Shooting with a truncated series for a quadratic-plus-quartic potential in four dimensions

(a) A particle in four dimensions has H = −∇² + V with V = r⁴ + 2r² (ħ²/2m = 1). E₀ is its lowest energy. Enclose E₀ with a few terms of a Taylor series.
(b) E₀ is its lowest energy with angular momentum ℓ = 1. The rest is as in (a).
(c) E₀ is its lowest energy with angular momentum ℓ = 2. The rest is as in (a).

(a) The ground state has no node, so work among radial states. Here ∇²ψ = ψ″ + 3ψ′/r, with weight r³.

Solve (H − E)Pφ = 0 by a series P = Σcₙrⁿ with c₀ = 1, and cut it off, leaving (H − E)Pφ = Rφ. If P > 0 and R ≥ 0, Barta's inequality gives E₀ ≥ E. If R ≤ 0 up to a first zero of P, then Pφ cut off there is a trial state, and E₀ ≤ E.

With E = 36/5 and φ = e^(−3r²/4), n(n + 2)cₙ = (3n − 36/5)cₙ₋₂ − (1/4)cₙ₋₄ + cₙ₋₆. So c₂ = (−6/5)/8 = −3/20, c₄ = (−18/25 − 1/4)/24 = −97/2400 and c₆ = (−873/2000 + 3/80 + 1)/48 = 601/48000. Stopping there,
  P = 601r⁶/48000 − 97r⁴/2400 − 3r²/20 + 1 = (r² − 4)²(601r²/48000 + 239/4000) + 383r²/3000 + 11/250 > 0
  R = 601r¹⁰/48000 − 2787r⁸/64000 + 16909r⁶/240000 = (601/48000)r⁶(r² − 2)² + 251r⁸/38400 + 4889r⁶/240000 ≥ 0
so E₀ ≥ 36/5 = 7.2.

With E = 38/5 and φ = e^(−r²), n(n + 2)cₙ = (4n − 38/5)cₙ₋₂ − 2cₙ₋₄ + cₙ₋₆. So c₂ = (2/5)/8 = 1/20 and c₄ = (21/50 − 2)/24 = −79/1200. Stopping there,
  P(3) = 1 + 9/20 − 2133/400 < 0
  −R = 79r⁸/1200 − 109r⁶/600 + 539r⁴/3000 = (79/1200)r⁴(r² − 109/79)² + 25757r⁴/474000 ≥ 0 up to r = 3
so E₀ ≤ 38/5 = 7.6.

So 7.20 ≤ E₀ ≤ 7.60, a gap of 5.4% of the zero-point energy. Numerically (uncertified) E₀ ≈ 7.432. On the same scale the lower bound misses it by 3.1%, and the upper by 2.3%.

(b) Writing ψ = rYf(r), with Y a spherical harmonic, makes f a radial function in 6 dimensions, with ∇²f = f″ + 5f′/r and weight r⁵.

With E = 23/2 and φ = e^(−3r²/2), n(n + 4)cₙ = (6n − 11/2)cₙ₋₂ − 7cₙ₋₄ + cₙ₋₆. So c₂ = (13/2)/12 = 13/24 and c₄ = (481/48 − 7)/32 = 145/1536. Stopping there,
  P = 145r⁴/1536 + 13r²/24 + 1 > 0
  R = 145r⁸/1536 − 61r⁶/512 + 269r⁴/3072 = (145/1536)r⁴(r² − 183/290)² + 44521r⁴/890880 ≥ 0
so E₀ ≥ 23/2 = 11.5.

With E = 12 and φ = e^(−5r²/4), n(n + 4)cₙ = (5n − 7)cₙ₋₂ − (17/4)cₙ₋₄ + cₙ₋₆. So c₂ = 3/12 = 1/4, c₄ = (13/4 − 17/4)/32 = −1/32 and c₆ = (−23/32 − 17/16 + 1)/60 = −5/384. Stopping there,
  P(3) = 1 + 9/4 − 81/32 − 1215/128 < 0
  −R = 5r¹⁰/384 − 37r⁸/1536 + 3r⁶/64 = (5/384)r⁶(r² − 37/40)² + 4391r⁶/122880 ≥ 0 up to r = 3
so E₀ ≤ 12.

So 11.50 ≤ E₀ ≤ 12.00, a gap of 4.3% of the height above the bottom of the well. Numerically (uncertified) E₀ ≈ 11.740. On the same scale the lower bound misses it by 2.0%, and the upper by 2.2%.

(c) Writing ψ = r²Yf(r), with Y a spherical harmonic, makes f a radial function in 8 dimensions, with ∇²f = f″ + 7f′/r and weight r⁷.

With E = 31/2 and φ = e^(−3r²/2), n(n + 6)cₙ = (6n − 7/2)cₙ₋₂ − 7cₙ₋₄ + cₙ₋₆. So c₂ = (17/2)/16 = 17/32, c₄ = (697/64 − 7)/40 = 249/2560 and c₆ = (3237/1024 − 119/32 + 1)/72 = 151/24576. Stopping there,
  P = 151r⁶/24576 + 249r⁴/2560 + 17r²/32 + 1 > 0
  R = 151r¹⁰/24576 + 6667r⁸/122880 + 30427r⁶/245760 ≥ 0
so E₀ ≥ 31/2 = 15.5.

With E = 17 and φ = e^(−3r²/2), n(n + 6)cₙ = (6n − 5)cₙ₋₂ − 7cₙ₋₄ + cₙ₋₆. So c₂ = 7/16, c₄ = (133/16 − 7)/40 = 21/640 and c₆ = (651/640 − 49/16 + 1)/72 = −223/15360. Stopping there,
  P(4) = 1 + 7 + 42/5 − 892/15 < 0
  −R = 223r¹⁰/15360 − 413r⁸/3072 + 6397r⁶/15360 = (223/15360)r⁶(r² − 5)² + 11r⁸/1024 + 137r⁶/2560 ≥ 0 up to r = 4
so E₀ ≤ 17.

So 15.50 ≤ E₀ ≤ 17.00, a gap of 9.2% of the height above the bottom of the well. Numerically (uncertified) E₀ ≈ 16.351. On the same scale the lower bound misses it by 5.2%, and the upper by 4.0%.